The order of the 1s 4ℓ levels of Ca¹⁸⁺

Two electrons move in continuous space around a fixed nucleus of charge 20. In atomic units,
H = p₁²/2 + p₂²/2 − 20/r₁ − 20/r₂ + 1/r₁₂.
Without the repulsion, the third ³S, the fourth ¹S, the third ³P°, the third ¹P°, the second ³D, the second ¹D, the lowest ³F° and the lowest ¹F° levels coincide, in the shell 1s 4ℓ. The superscripts 1 and 3 mean symmetry and antisymmetry in the positions of 1 and 2. The mark ° means odd parity. In all these sectors the continuum starts at E∞ = −200, the 1s energy of Ca¹⁹⁺. Prove in which order the levels lie, by enclosing their binding energies B = E∞ − E.

Bounds and intervals are rounded outwards (lower ends down, upper ends up). So are the percentages, which come from the printed intervals.

First-order perturbation theory, which proves no order, starts from B = 12.50000 and raises the energies by these amounts:
level | direct repulsion | exchange | B
³S | 1.15267 | −0.04679 | 11.39412
¹S | 1.15267 | 0.04679 | 11.30054
³P° | 1.23033 | −0.03688 | 11.30655
¹P° | 1.23033 | 0.03688 | 11.23279
³D | 1.24900 | −0.00264 | 11.25364
¹D | 1.24900 | 0.00264 | 11.24836
³F° | 1.24999 | −0.00004 | 11.25005
¹F° | 1.24999 | 0.00004 | 11.24997
It suggests the energy order ³S < ³P° < ¹S < ³D < ³F° < ¹F° < ¹D < ¹P°.

A proof needs an upper bound on one level to fall below a lower bound on another. Bazley's projection replaces 1/r₁₂ by the inverse of the matrix of r₁₂ on j hydrogenic states, which by Cauchy–Schwarz lowers every level. It bounds B for each level and for the next one of its sector:
level | j | B ≤ | next level's B ≤ | exponents of r₁, r₂ in its trial function
³S | 13 | 11.53 | 7.37 | (20, 4.8) (23, 23)
¹S | 16 | 11.52 | 7.36 | (20, 4.8) (23, 23)
³P° | 14 | 11.47 | 7.34 | (20, 4.8) (23, 23)
¹P° | 14 | 11.46 | 7.33 | (20, 4.8) (23, 23)
³D | 12 | 11.39 | 7.30 | (20, 6.2) (20, 20)
¹D | 12 | 11.39 | 7.30 | (20, 6.2) (15, 15)
³F° | 10 | 11.32 | 7.26 | (20, 6.2) (15, 15)
¹F° | 10 | 11.32 | 7.26 | (20, 6.2) (15, 15)

With ρ the bound on the next level, Temple's inequality E ≥ ⟨H⟩ − σ²/(ρ − ⟨H⟩) turns a function of small variance σ² into a lower bound, and Lehmann's method picks the best one. Rayleigh–Ritz gives the upper bound. The functions are those exponentials times angular factors and polynomials of degree up to Ω in r₁, r₂, r₁₂. Some exponents were tuned beforehand with dozens of terms, which the times leave out. Brackets give the best interval for B so far, Bazley's bound included. A level is refined, up to Ω = 11 or 380 terms, only while its interval overlaps another's, and otherwise keeps its last one.
Ω = 3 (up to 29 terms, 0.3 s): ³S [11.4154, 11.4186], ¹S [11.327, 11.382], ³P° [11.332, 11.348], ¹P° [11.265, 11.312], ³D [11.271, 11.294], ¹D [11.268, 11.296], ³F° [11.28106, 11.28156], ¹F° [11.28101, 11.28154]. In energy, this puts ³S below ¹S, ³P°, ¹P°, ³D, ¹D, ³F° and ¹F°; ³P° below ¹P°, ³D, ¹D, ³F° and ¹F°; ¹S below ¹P°, ³D, ¹D, ³F° and ¹F°.
Ω = 4 (up to 60 terms, 1 s): ¹S [11.3287, 11.3358], ³P° [11.3322, 11.3346], ¹P° [11.2657, 11.2706], ³D [11.28384, 11.28480], ¹D [11.28000, 11.28120], ³F° [11.281344, 11.281368], ¹F° [11.281290, 11.281324]. In energy, this puts ³D below ¹P°, ¹D, ³F° and ¹F°; ³F° below ¹P°, ¹D and ¹F°; ¹F° below ¹P° and ¹D; ¹D below ¹P°.
Ω = 5 (up to 96 terms, 0.6 s): ¹S [11.3287, 11.3302], ³P° [11.33227, 11.33248]. In energy, this puts ³P° below ¹S.

So the energies obey ³S < ³P° < ¹S < ³D < ³F° < ¹F° < ¹D < ¹P°. Between neighbours whose order is proved, B falls by 0.72 to 0.76% from ³S to ³P°, 0.018 to 0.034% from ³P° to ¹S, 0.38 to 0.41% from ¹S to ³D, 0.021 to 0.031% from ³D to ³F°, 0.00017 to 0.00070% from ³F° to ¹F°, 0.00079 to 0.012% from ¹F° to ¹D and 0.083 to 0.14% from ¹D to ¹P°. First order has every proved pair right. Upper bounds on the energies alone would have put, for example, ¹F° below ³D at Ω = 3.